Bounding H² instead of H: five Pauli strings on two qubits

Each site has a spin ½ with Pauli matrices X, Y, Z, and a string is a product of these. Enclose the lowest eigenvalue E₀ of
  (a) H = 4X₂ + 4Z₂ + 4X₁X₂ + 3Z₁X₂ + Z₁Y₂
  (b) H = −4X₂ − 3Z₂ − X₁X₂ − 2Z₁X₂ + 2Z₁Y₂
  (c) H = X₂ − 4Z₂ − 2X₁X₂ + Z₁X₂ + Z₁Y₂
  (d) H = X₂ + Z₂ + X₁X₂ − Z₁X₂ − Z₁Y₂

Bounds are rounded outwards (lower ones down, upper ones up). Percentages come from the rounded numbers as printed.

(a) A sum Σ aP of mutually anticommuting strings squares to Σ a², so it is at least −√(Σ a²). Splitting the terms into such groups,
  4X₂ + Z₁Y₂ ≥ −√(16 + 1) = −√17
  4X₁X₂ + 3Z₁X₂ + 4Z₂ ≥ −√(16 + 9 + 16) = −√41
and E₀ ≥ −√17 − √41 ≥ −10.5263.

In H², only commuting pairs leave cross terms:
  2(4X₂)(4X₁X₂) = 32X₁
  2(4X₂)(3Z₁X₂) = 24Z₁
  2(4X₁X₂)(Z₁Y₂) = 8Y₁Z₂
So H² = 58 + 32X₁ + 24Z₁ + 8Y₁Z₂.

Grouping again,
  32X₁ + 24Z₁ + 8Y₁Z₂ ≤ √(1024 + 576 + 64) = 8√26
Thus H² ≤ 58 + 8√26 and E₀ ≥ −9.9395.

For an upper bound, take the state (unnormalized, with Z = 1 on ↑):
  4|↑↑⟩ − 6|↑↓⟩ + 2|↓↑⟩ − 3|↓↓⟩ on sites 1 and 2, with ⟨X₂⟩ = −12/13, ⟨Z₂⟩ = −5/13, ⟨X₁X₂⟩ = −48/65, ⟨Z₁X₂⟩ = −36/65, ⟨Z₁Y₂⟩ = 0
This gives ⟨H⟩ = 4·(−12/13) + 4·(−5/13) + 4·(−48/65) + 3·(−36/65) = −128/13 ≤ −9.8461.

Hence −9.9395 ≤ E₀ ≤ −9.8461, a gap of 0.95% of the trial energy's depth below the spectrum's mean (at 0). Numerically (uncertified) E₀ ≈ −9.9394, so the upper bound has over 99% of the slack.

(b) Grouping the terms,
  −4X₂ − 3Z₂ + 2Z₁Y₂ ≥ −√(16 + 9 + 4) = −√29
  −X₁X₂ − 2Z₁X₂ ≥ −√(1 + 4) = −√5
and E₀ ≥ −√5 − √29 ≥ −7.6213.

The cross terms are
  2(−4X₂)(−X₁X₂) = 8X₁
  2(−4X₂)(−2Z₁X₂) = 16Z₁
  2(−X₁X₂)(2Z₁Y₂) = −4Y₁Z₂
So H² = 34 + 8X₁ + 16Z₁ − 4Y₁Z₂.

Grouping again,
  8X₁ + 16Z₁ − 4Y₁Z₂ ≤ √(64 + 256 + 16) = 4√21
Thus H² ≤ 34 + 4√21 and E₀ ≥ −7.234.

For an upper bound, take the state:
  5|↑↑⟩ + (3 − i)|↑↓⟩ + (1 − i)|↓↑⟩ + |↓↓⟩ on sites 1 and 2, with ⟨X₂⟩ = 16/19, ⟨Z₂⟩ = 8/19, ⟨X₁X₂⟩ = 9/19, ⟨Z₁X₂⟩ = 14/19, ⟨Z₁Y₂⟩ = −6/19
This gives ⟨H⟩ = −4·(16/19) − 3·(8/19) − 9/19 − 2·(14/19) + 2·(−6/19) = −137/19 ≤ −7.2105.

Hence −7.234 ≤ E₀ ≤ −7.2105, a gap of 0.33% of the trial energy's depth below the spectrum's mean (at 0). Numerically E₀ ≈ −7.23397, so the upper bound has over 99% of the slack.

(c) Grouping the terms,
  X₂ + Z₁Y₂ ≥ −√(1 + 1) = −√2
  −2X₁X₂ + Z₁X₂ − 4Z₂ ≥ −√(4 + 1 + 16) = −√21
and E₀ ≥ −√2 − √21 ≥ −5.9968.

The cross terms are
  2(X₂)(−2X₁X₂) = −4X₁
  2(X₂)(Z₁X₂) = 2Z₁
  2(−2X₁X₂)(Z₁Y₂) = −4Y₁Z₂
So H² = 23 − 4X₁ + 2Z₁ − 4Y₁Z₂.

Grouping again,
  −4X₁ + 2Z₁ − 4Y₁Z₂ ≤ √(16 + 4 + 16) = 6
Thus H² ≤ 29 and E₀ ≥ −√29 ≥ −5.3852.

For an upper bound, take the state:
  4|↑↑⟩ + (−1 − i)|↑↓⟩ + (−2 − 2i)|↓↑⟩ + |↓↓⟩ on sites 1 and 2, with ⟨X₂⟩ = ⟨Z₁Y₂⟩ = −4/9, ⟨Z₂⟩ = 7/9, ⟨X₁X₂⟩ = 16/27, ⟨Z₁X₂⟩ = −4/27
This gives ⟨H⟩ = −4/9 − 4·(7/9) − 2·(16/27) − 4/27 − 4/9 = −16/3 ≤ −5.3333.

Hence −5.3852 ≤ E₀ ≤ −5.3333, a gap of 0.97% of the trial energy's depth below the spectrum's mean (at 0). Numerically E₀ ≈ −5.38516, so the upper bound has all of the slack, but for rounding.

(d) Grouping the terms,
  X₂ + Z₂ − Z₁Y₂ ≥ −√(1 + 1 + 1) = −√3
  X₁X₂ − Z₁X₂ ≥ −√(1 + 1) = −√2
and E₀ ≥ −√2 − √3 ≥ −3.1463.

The cross terms are
  2(X₂)(X₁X₂) = 2X₁
  2(X₂)(−Z₁X₂) = −2Z₁
  2(X₁X₂)(−Z₁Y₂) = −2Y₁Z₂
So H² = 5 + 2X₁ − 2Z₁ − 2Y₁Z₂.

Grouping again,
  2X₁ − 2Z₁ − 2Y₁Z₂ ≤ √(4 + 4 + 4) = 2√3
Thus H² ≤ 5 + 2√3 and E₀ ≥ −2.9094.

For an upper bound, take the state:
  |↑↑⟩ + (−1 + i)|↑↓⟩ + (2 − i)|↓↑⟩ − 3|↓↓⟩ on sites 1 and 2, with ⟨X₂⟩ = −14/17, ⟨Z₂⟩ = −5/17, ⟨X₁X₂⟩ = −12/17, ⟨Z₁X₂⟩ = 10/17, ⟨Z₁Y₂⟩ = 8/17
This gives ⟨H⟩ = −14/17 − 5/17 − 12/17 − 10/17 − 8/17 = −49/17 ≤ −2.8823.

Hence −2.9094 ≤ E₀ ≤ −2.8823, a gap of 0.94% of the trial energy's depth below the spectrum's mean (at 0). Numerically E₀ ≈ −2.9093, so the upper bound has over 99% of the slack.